Charge transfer with six strictly correlated electrons on 8 sites of a triangular lattice

A finite lattice model has six electrons, at most two per site. Along two unit vectors at 60°, the sites are A (3,0), B (2,1), C (3,1), D (2,2), E (3,2), F (2,3), G (0,4), H (1,4):

    A
   B C
    D E
     F
  G H

The Coulomb pair energy 120/r is rounded to w = 120, 69, 60, 45, 40, 35, 33 at squared distances r² = 1, 3, 4, 7, 9, 12, 13. A pair on one site has w = 180. For 0 ≤ x ≤ 1 the mean occupations are ρ = A 1.2 − x, B x, C 0.6, D 0.5, E 0.7, F 1, G 1.6 − x, H 0.4 + x. A plan is a mixture of configurations (lists of occupied sites) with these means, and V(x) is the least mean repulsion of any plan.

The pair energies are
    A   B   C   D   E   F   G   H
A 180 120 120  69  60  45  33  35
B     180 120 120  69  60  45  45
C         180 120 120  69  40  45
D             180 120 120  60  69
E                 180 120  45  60
F                     180  69 120
G                         180 120
H                             180

Lower bounds. For a potential u on the sites, let c be the least of repulsion minus summed u over the 784 configurations. Averaging over a plan gives V(x) ≥ c + Σ u_i ρ_i(x), a line of slope u_B + u_H − u_A − u_G. Each u below is optimal at the stated x, and a configuration that attains c is in brackets.
1. At x = 0, u = (11, 0, 55, 95, 62, 104, 72, 85) has c = 1048 − 336 = 712 (AADEGH) and Σuρ = 390.3 + 2x, so V ≥ 1102.3 + 2x.
2. At x = 1, u = (0, 97, 107, 202, 133, 217, 71, 202) has c = 1156 − 836 = 320 (ABDEHH) and Σuρ = 669.7 + 228x, so V ≥ 989.7 + 228x.
3. Lines 1 and 2 cross at x ≈ 0.50, where u = (0, 46, 101, 145, 112, 158, 122, 139) has c = 1046 − 577 = 469 (ABEFGH) and Σuρ = 620.3 + 63x, so V ≥ 1089.3 + 63x.
4. Lines 1 and 3 cross at x ≈ 0.21, where u = (0, 46, 101, 141, 108, 150, 118, 131) has c = 1046 − 553 = 493 (ABEFGH) and Σuρ = 597.9 + 59x, so V ≥ 1090.9 + 59x.
5. Lines 2 and 3 cross at x ≈ 0.60, where u = (0, 88, 101, 187, 112, 196, 67, 186) has c = 1156 − 759 = 397 (ABDEHH) and Σuρ = 610.1 + 207x, so V ≥ 1007.1 + 207x.
6. Lines 3 and 5 cross at x ≈ 0.57, where u = (0, 88, 101, 187, 112, 166, 130, 147) has c = 1046 − 643 = 403 (ABEFGH) and Σuρ = 665.3 + 105x, so V ≥ 1068.3 + 105x.
7. Lines 2 and 5 cross at x ≈ 0.83, where u = (0, 97, 107, 202, 127, 211, 71, 196) has c = 1156 − 818 = 338 (ABDEHH) and Σuρ = 657.1 + 222x, so V ≥ 995.1 + 222x.

Upper bounds. At both ends, and wherever the highest line changes, a plan attains it:
x = 0: 0.2 AADEGH + 0.2 ACEFGG + 0.2 ACFFGG + 0.2 ADEFGG + 0.1 ACDFGH + 0.1 ACEFGH costs 0.2·1048 + 0.2·1088 + 0.2·1130 + 0.2·1128 + 0.1·1134 + 0.1·1101 = 1102.3.
Lines 1 and 4, x = 11.4/57 = 0.2: 0.3 ACDFGH + 0.2 ABEFGH + 0.2 ACEFGG + 0.2 ADEFGG + 0.1 ACEFGH costs 0.3·1134 + 0.2·1046 + 0.2·1088 + 0.2·1128 + 0.1·1101 = 1102.7.
Lines 4 and 3, x = 1.6/4 = 0.4: 0.3 ACDFGH + 0.2 ABEFGH + 0.2 ADEFGG + 0.2 BCEFGH + 0.1 ACEFGH costs 0.3·1134 + 0.2·1046 + 0.2·1128 + 0.2·1147 + 0.1·1101 = 1114.5.
Lines 3 and 6, x = 21/42 = 0.5: 0.3 ACDFGH + 0.3 BCEFGH + 0.2 ABEFGH + 0.1 ADEFGG + 0.1 ADEFGH costs 0.3·1134 + 0.3·1147 + 0.2·1046 + 0.1·1128 + 0.1·1145 = 1120.8.
Lines 6 and 5, x = 61.2/102 = 0.6: 0.3 BCEFGH + 0.2 ABEFGH + 0.2 ACDFGH + 0.2 ADEFGH + 0.1 BCDFGH costs 0.3·1147 + 0.2·1046 + 0.2·1134 + 0.2·1145 + 0.1·1222 = 1131.3.
Lines 5 and 7, x = 12/15 = 0.8: 0.3 BCEFGH + 0.2 ABDEHH + 0.2 ADEFGH + 0.2 BCFFGH + 0.1 BCDFGH costs 0.3·1147 + 0.2·1156 + 0.2·1145 + 0.2·1231 + 0.1·1222 = 1172.7.
Lines 7 and 2, x = 5.4/6 = 0.9: 0.3 BCEFGH + 0.2 ABDEHH + 0.2 BCFFGH + 0.1 ADEFGH + 0.1 BCDFHH + 0.1 BDEFGH costs 0.3·1147 + 0.2·1156 + 0.2·1231 + 0.1·1145 + 0.1·1347 + 0.1·1242 = 1194.9.
x = 1: 0.2 ABDEHH + 0.2 BCEFGH + 0.2 BCFFGH + 0.2 BDEFGH + 0.1 BCDFHH + 0.1 BCEFHH costs 0.2·1156 + 0.2·1147 + 0.2·1231 + 0.2·1242 + 0.1·1347 + 0.1·1278 = 1217.7.
Mixing neighbouring plans attains it in between, so V is exact throughout. Its greatest sag below its end-to-end chord is 40.24, and relative to that the largest gap was 43% with 2 lines, 12% with 3 or 4, 7.4% with 5 and 1.1% with 6.

At a kink two potentials are optimal, so their difference stops a combination of counts n from fluctuating:
x | slope | in every optimal plan
0.2 | 2 → 59 | n(A) = 1
0.4 | 59 → 63 | 2n(FH) + n(DEG) = 6
0.5 | 63 → 105 | 21n(BD) + 4n(FGH) = 33
0.6 | 105 → 207 | 13n(H) + 10n(F) − 21n(G) = 2, and also n(G) = 1
0.8 | 207 → 222 | 15n(A) + 11n(G) + 9n(C) + 6n(B) + 5n(H) = 31, and also n(AC) = 1
0.9 | 222 → 228 | n(EFH) = 3
For any bias b between 105 and 207, V(x) − bx is least at x = 0.6.